Certified bond orders and spin correlations of a C₁₂H₁₀ non-Kekulé diradical with two squares in the Hubbard model

The molecule is C₁₂H₁₀, with the SMILES [CH2]C(=C)C1=CC2=C(C=C)C([CH2])=C12. Its 12 carbons, numbered in that order, have one π orbital each, and the 13 bonds are 1–2–3, 4–5–6–7–8–9, 10–11, 2–4, 4–12, 6–12, 7–10 and 10–12. The Hamiltonian is H = −t Σ hᵢⱼ + U Σ nᵢ↑nᵢ↓, where hᵢⱼ = Σσ (c†ᵢσ cⱼσ + h.c.) hops along a bond. Here t = 1 and U = 4, so energies are in units of t.

Consider the lowest state of this finite lattice model with 12 π electrons and total spin S = Sᶻ = 0, or the equal mixture if there are several. We bound its expectation values of 12 local operators X, such as h₈₉, n₁↑n₁↓ and S₈·S₉. A bond's order is ⟨hᵢⱼ⟩/2.

Bounds are rounded outwards (lower ones down, upper ones up, after a tiny safety margin that can shift even round values). Ratios and percentages come from the printed numbers.

The Hückel levels are ±2.605, ±1.822, ±1.265, ±1.070, ±0.381 and 0 (twice), so 12 free electrons leave an open shell, with two in the two orbitals at 0. A Lanczos vector of spin 0 over 853,776 determinants shows that the lowest singlet has ⟨H⟩ ≤ −6.7722, against −5.7649 for the best determinant found, a correlation energy of 1.0073. So that singlet's ⟨X⟩ lies between the least and greatest values over all moments that obey its ceiling on ⟨H⟩, make ⟨A†B⟩ a positive semidefinite matrix, and have ⟨A†Z⟩ = 0 for Z = Σnᵢ − 12 and the total Sᶻ and S⁺. They are also invariant under spin rotations, particle–hole conjugation and the symmetry (1↔3). A and B run over 1, cᵢσ, nᵢ, nᵢ↑nᵢ↓, cᵢ↑cᵢ↓ and the spins Sᵢ and the families below, together with adjoints, spin-rotated images and i ↔ j.

level | added | moments | ⟨H⟩ ≥ | room under the ceiling | room/correlation energy | seconds for all X
1 | nᵢ↓cᵢ↑ on the 12 atoms | 346 | −8.0337 | 1.2615 | 125% | 3.7
2 | Sᶻᵢcⱼ↑ + S⁻ᵢcⱼ↓ on the 13 bonds | 679 | −7.2822 | 0.5100 | 51% | 11
3 | Sᶻᵢcₖ↑ + S⁻ᵢcₖ↓ on the 16 pairs i, k two bonds apart; c†ᵢσ cⱼσ′ and cᵢσ cⱼσ′ on the 13 bonds | 1786 | −7.0395 | 0.2673 | 27% | 100
4 | stationarity conditions, ⟨[H, A†B]⟩ = 0, true of any eigenstate, for A and B of the form cᵢ↑ or nᵢ↓cᵢ↑ | 1847 | −7.0363 | 0.2641 | 26% | 120

Each end of each interval on ⟨X⟩ has its own verified certificate.

X | level 1 | level 2 | level 3 | level 4 | symmetry-averaged trial state
h₁₂ | [−0.01, 1.42] | [0.37, 1.35] | [0.524, 1.277] | [0.659, 1.118] | 0.980
h₂₄ | [−0.62, 1.82] | [−0.13, 1.55] | [0.099, 1.364] | [0.226, 1.225] | 0.698
h₄₅ | [−0.73, 1.93] | [−0.19, 1.70] | [0.093, 1.512] | [0.219, 1.361] | 0.845
h₄,₁₂ | [−0.74, 1.89] | [−0.17, 1.68] | [0.119, 1.515] | [0.218, 1.402] | 0.846
h₆,₁₂ | [−0.87, 1.85] | [−0.40, 1.53] | [−0.151, 1.280] | [−0.001, 1.176] | 0.544
h₈₉ | [−0.50, 2.00] | [0.12, 1.90] | [0.427, 1.777] | [0.563, 1.427] | 1.268
h₈₉ − h₆,₁₂ | [−1.60, 2.47] | [−0.87, 1.92] | [−0.474, 1.620] | [−0.288, 1.333] | 0.724
n₁↑n₁↓ | [−0.01, 0.22] | [0.006, 0.146] | [0.015, 0.121] | [0.034, 0.099] | 0.056
n₂↑n₂↓ | [0.00, 0.41] | [0.02, 0.26] | [0.047, 0.214] | [0.088, 0.182] | 0.121
S₁·S₃ | [−0.76, 0.76] | [−0.67, 0.74] | [−0.451, 0.236] | [−0.442, 0.219] | 0.197
S₇·S₁₀ | [−0.74, 0.74] | [−0.60, 0.20] | [−0.477, 0.131] | [−0.457, 0.127] | −0.159
S₈·S₉ | [−0.75, 0.75] | [−0.73, 0.15] | [−0.687, −0.068] | [−0.618, −0.088] | −0.521

No level proves that bond 8–9 has a higher order than 6–12 or that the spins on atoms 1 and 3 are ferromagnetically correlated, as in the trial state. Subtracting level 4's intervals of h₈₉ and h₆,₁₂ would give [−0.613, 1.428], 1.26 times as wide as bounding the difference itself. Stationarity narrows the intervals by 4% for S₁·S₃ up to 44% for n₂↑n₂↓.

A worse trial state raises the ceiling. At level 3 the interval for h₆,₁₂ then grows like this:

ceiling raised by | room | interval | width/√room
0 | 0.2673 | [−0.151, 1.280] | 2.8
0.3 | 0.5673 | [−0.456, 1.568] | 2.7
0.8 | 1.0673 | [−0.808, 1.832] | 2.6
4 | 4.2673 | [−1.864, 2.001] | 1.9

From the first row to the third, the width goes as the room to the power 0.44, near the ½ expected if the least energy at fixed ⟨X⟩ is quadratic in ⟨X⟩.